Dicke model of 20 + 5 qubits

Qubits with Pauli matrices X, Y, Z form groups of N = 20 and 5, and Σₛ sums over group s. They couple to an untruncated mode through q = a + a† and yₛ = ΣₛXᵢ/√Nₛ. In units of a's quantum,
H = a†a + 0.75Σ₁Zᵢ + 2Σ₂Zᵢ + 0.4qy₁ + 0.25qy₂.
Enclose the ground energy E over all spin sectors, and ⟨q²⟩.

Bounds and percentage ranges are rounded outwards (lower ends down, upper ends up), and product states' energies are rounded up. Gaps and percentage errors come from the printed numbers.

With |A|² = A†A, a†a = |a − a†|²/4 + q²/4 − 1/2, so the commuting coordinates x = (q, y₁, y₂) have the potential xᵀKx/4, with K = [1, 0.8, 0.5; 0.8, 0, 0; 0.5, 0, 0]. The qubits' splittings are Δ = 1.5, 4. If each group were an oscillator (Holstein–Primakoff), the squared frequencies would be the eigenvalues of diag(1, 1.5, 4)(K + diag(0, 1.5, 4)), so z³ − 19.25z² + 52.29z − 18.39 = 0 and z ≈ 0.413, 2.77, 16.1. The unrounded roots estimate E as (Σ√z − 6.5)/2 − 25 ≈ −25.09225. A product state with ⟨X⟩ = 0, 0, and each mode in its best Gaussian state, gives E ≤ −25.00000. Ritz's method on 2976 permutation-symmetric states about it gives E ≤ −25.09149, a gain of C ≈ 0.0915.

From below, subtract |A|²/4 for one operator A on each mode and each qubit, as if the ground state were a Gaussian in x.
For a: A = (a − a†) + 0.883q + 0.346y₁ + 0.103y₂. Its commutator leaves (0.883 − 1)/2 = −0.0585.
For a qubit of group 1: A = −icY + 1.23(X − y₁/√20) + (0.421q + 1.18y₁ − 0.008y₂)/√20. Its own X has the weight 1.23 + (1.18 − 1.23)/20 = 1.2275, so c = 1.5/1.2275 ≈ 1.221996 makes the commutator supply 0.75Z. In the sum over the group, Σ(X − y/√N)² = N − y² and its cross terms cancel, so the group costs 20(c² + 1.23²)/4 ≤ 15.03088.
For a qubit of group 2: A = −icY + 2.003(X − y₂/√5) + (0.206q − 0.013y₁ + 1.999y₂)/√5. Its own X has the weight 2.003 + (1.999 − 2.003)/5 = 2.0022, so c = 4/2.0022 ≈ 1.997802, and the cost is 5(c² + 2.003²)/4 ≤ 10.00403.
Let W's rows be the linear forms in x that end each A. What is left of K is
K + diag(0, 1.23², 2.003²) − WᵀW = [0.000634, 0.00038, 0.000625; 0.00038, 0.000615, −0.000211; 0.000625, −0.000211, 0.005335].
That is positive semidefinite, with the nonzero pivots 6.3e-4, 3.9e-4, 0.0038, so E ≥ −0.0585 − 15.03088 − 10.00403 = −25.09341.

With more digits, and with parts of W left out:
restriction | lower bound | gap/C | time
no x in the mode's A (adiabatic) | −25.501 | 4.5 | 10 ms
W diagonal | −25.896 | 8.8 | 10 ms
no q in the qubits' A | −25.255 | 1.8 | 10 ms
no y in the mode's A | −25.142 | 0.55 | 20 ms
no restriction | −25.09180 | 0.0034 | 20 ms
The oscillator estimate is too low by 0.49% to 0.84% of C.

Re-optimized squares give H + 0.01q² ≥ −25.07868 and H − 0.01q² ≥ −25.10542. Subtracting E ≤ −25.09149 and dividing shows 1.281 ≤ ⟨q²⟩ ≤ 1.393 in the ground state, where a's vacuum has 1.

With one thing changed, and C taken afresh in each row:
change | product state's ⟨X⟩ | its energy | oscillator estimate | E | gap/C
mode–qubit couplings × 0.25 | 0, 0 | −25.0000000 | −25.0048266 | [−25.0048270, −25.0048253] | 3.5e-4
× 0.5 | 0, 0 | −25.0000000 | −25.0198885 | [−25.0198742, −25.0198647] | 4.8e-4
× 0.75 | 0, 0 | −25.000000 | −25.047278 | [−25.047182, −25.047123] | 0.0013
× 1.5 | 0.438, 0.223 | −25.088 | unstable | [−25.416, −25.358] | 0.21
× 2 | 0.88, 0.655 | −29.740 | unstable | [−30.012, −29.805] | 3.2
each N × 4 | 0, 0 | −100.000000 | −100.092251 | [−100.092135, −100.092056] | 8.6e-4
each N × 20 | 0, 0 | −500.000000 | −500.092251 | [−500.092242, −500.092211] | 3.4e-4